Bottom of the lowest band, from local energies, in a simple cubic lattice with space group Pn3̄m

A particle in the infinite continuum has H = −∇² + V, where

V = −5 C₁ − 2 C₂
C₁ = cos x cos y cos z
C₂ = cos 2x sin y sin z + cyclic

Lengths are in units of a/2π and energies of (2πħ/a)²/2m, for a cube of side a. Reciprocal vectors G = (h, j, l) have integer entries, and |G|² = h² + j² + l². Bound the least energy E₀, which is measured from V's mean. “+ cyclic” adds the two images, under x → y → z → x, of all the terms before it in its sum.

Bounds and percentage ranges are rounded outwards (lower limits down, upper ones up). Percentages come from the printed numbers.

Term by term V ≥ −(5×1 + 2×3) = −11, and subdividing the cell proves V ≥ v = −5.01. To improve on E₀ ≥ −5.01, write H = (∇ + ∇S)†·(∇ + ∇S) + ε, with S real and periodic. Here ε = V + ∇²S − |∇S|² is the local energy of exp(−S). The first term is nonnegative and annihilates exp(−S), so min ε ≤ E₀ ≤ max ε (Barta).

Build S from C₁ and C₂. Each symmetrized wave C below has −∇²C = tC, so its coefficient in ∇Cᵢ·∇Cⱼ is that in CᵢCⱼ times (tᵢ + tⱼ − t)/2.

wave | t | size at most
C₁ | 3 | 1
C₂ | 6 | 3
C₃ = cos(x + y) − cos(x − y) + cyclic | 2 | 6
C₄ = cos 2x + cos 2y + cos 2z | 4 | 3
C₅ = cos(2x + 2y) + cos(2x − 2y) + cyclic | 8 | 6
C₆ = sin 2x sin 2y cos z + cyclic | 9 | 3
C₇ = sin 3x sin y + sin 3x sin z + cyclic | 10 | 6
C₈ = cos 2x cos 2y cos 2z | 12 | 1
C₉ = sin 3x cos 2y sin z + sin 3x sin y cos 2z + cyclic | 14 | 6
C₁₀ = cos 4x + cos 4y + cos 4z | 16 | 3
C₁₁ = cos 3x sin 2y sin 2z + cyclic | 17 | 3
C₁₂ = cos(3x + 3y) − cos(3x − 3y) + cyclic | 18 | 6
C₁₃ = cos 4x cos 2y + cos 4x cos 2z + cyclic | 20 | 6
C₁₄ = sin 3x sin 3y cos 2z + cyclic | 22 | 3
C₁₅ = cos 4x cos 2y cos 2z + cyclic | 24 | 3

C₁² = 1/8 + (1/8) C₄ + (1/16) C₅ + (1/8) C₈, so |∇C₁|² = 3/8 + (1/8) C₄ − (1/16) C₅ − (3/8) C₈
C₁C₂ = (1/8) C₆ + (1/8) C₁₁, so ∇C₁·∇C₂ = −(1/2) C₁₁
C₂² = 3/8 − (1/8) C₃ − (1/4) C₄ − (1/4) C₂ + (1/16) C₅ − (1/4) C₇ + (1/4) C₉ + (1/8) C₁₀ − (1/8) C₁₂ − (1/8) C₁₃ − (1/4) C₁₄ + (1/8) C₁₅, so |∇C₂|² = 9/4 − (5/8) C₃ − C₄ − (3/4) C₂ + (1/8) C₅ − (1/4) C₇ − (1/4) C₉ − (1/4) C₁₀ + (3/8) C₁₂ + (1/2) C₁₃ + (5/4) C₁₄ − (3/4) C₁₅

For S = s₁C₁ + s₂C₂, ε has mean −0.375 s₁² − 2.25 s₂², and its terms include C₁ times −5 − 3 s₁ and C₂ times −2 − 6 s₂ + 0.75 s₂².

The coefficients −5/3 and −1/3 would make ∇²S cancel V. Tuned for a term-by-term estimate, S = −0.91 C₁ − 0.32 C₂ gives
ε = −0.5409375 − 2.27 C₁ − 0.0032 C₂ + 0.064 C₃ − 0.0011125 C₄ + 0.03895625 C₅ + 0.0256 C₇ + 0.3105375 C₈ + 0.0256 C₉ + 0.0256 C₁₀ + 0.2912 C₁₁ − 0.0384 C₁₂ − 0.0512 C₁₃ − 0.128 C₁₄ + 0.0768 C₁₅.
The waves add up to at most 5.621 in size, so E₀ ≥ −6.17, which is no better than v.

Tuned for the true minimum, S = −1.2 C₁ − 0.22 C₂ gives
ε = −0.6489 − 1.4 C₁ − 0.6437 C₂ + 0.03025 C₃ − 0.1316 C₄ + 0.08395 C₅ + 0.0121 C₇ + 0.54 C₈ + 0.0121 C₉ + 0.0121 C₁₀ + 0.264 C₁₁ − 0.01815 C₁₂ − 0.0242 C₁₃ − 0.0605 C₁₄ + 0.0363 C₁₅.
Subdivision proves −1.87 ≤ ε ≤ 2.1 everywhere.

Since min ε is concave in S, it can be maximized numerically, and then proved by subdivision. The listed waves join S in order of their terms' sizes in the last ε above. The shortfall is measured from the upper end of −1.220 ≤ E₀ ≤ −1.219, which Ritz's method and a Schur complement give in 743 fully symmetric functions (the ground state is positive, so it has that symmetry).

waves in S | rounded coefficients of C₁, C₂ | E₀ ≥ | relative shortfall | time
C₁ and C₂ | −1.2, −0.22 | −1.850 | 52% | 0.5 s
+ C₈, C₁₁ | −1.4, −0.27 | −1.462 | 20% | 0.5 s
+ C₃, C₄, C₅ | −1.4, −0.23 | −1.401 | 15% | 0.5 s
+ C₆, C₇, C₉, C₁₀, C₁₂, C₁₃, C₁₄, C₁₅ | −1.4, −0.25 | −1.356 | 11% | 0.7 s

Add one wave to C₁ and C₂ and optimize again, for six of the 13 others. C₅ with a rounded coefficient of 0.018 gives E₀ ≥ −1.755 (removing 15% of the shortfall) and C₈ with 0.046 gives −1.808 (6.7%). C₃, C₄, C₁₁ and C₁₄ each remove little or nothing.

Second-order perturbation theory gives −5²×(1/8)/3 − 2²×(3/8)/6 ≈ −1.2917, which is provably too low, by 5.8% to 6.0% of |E₀|.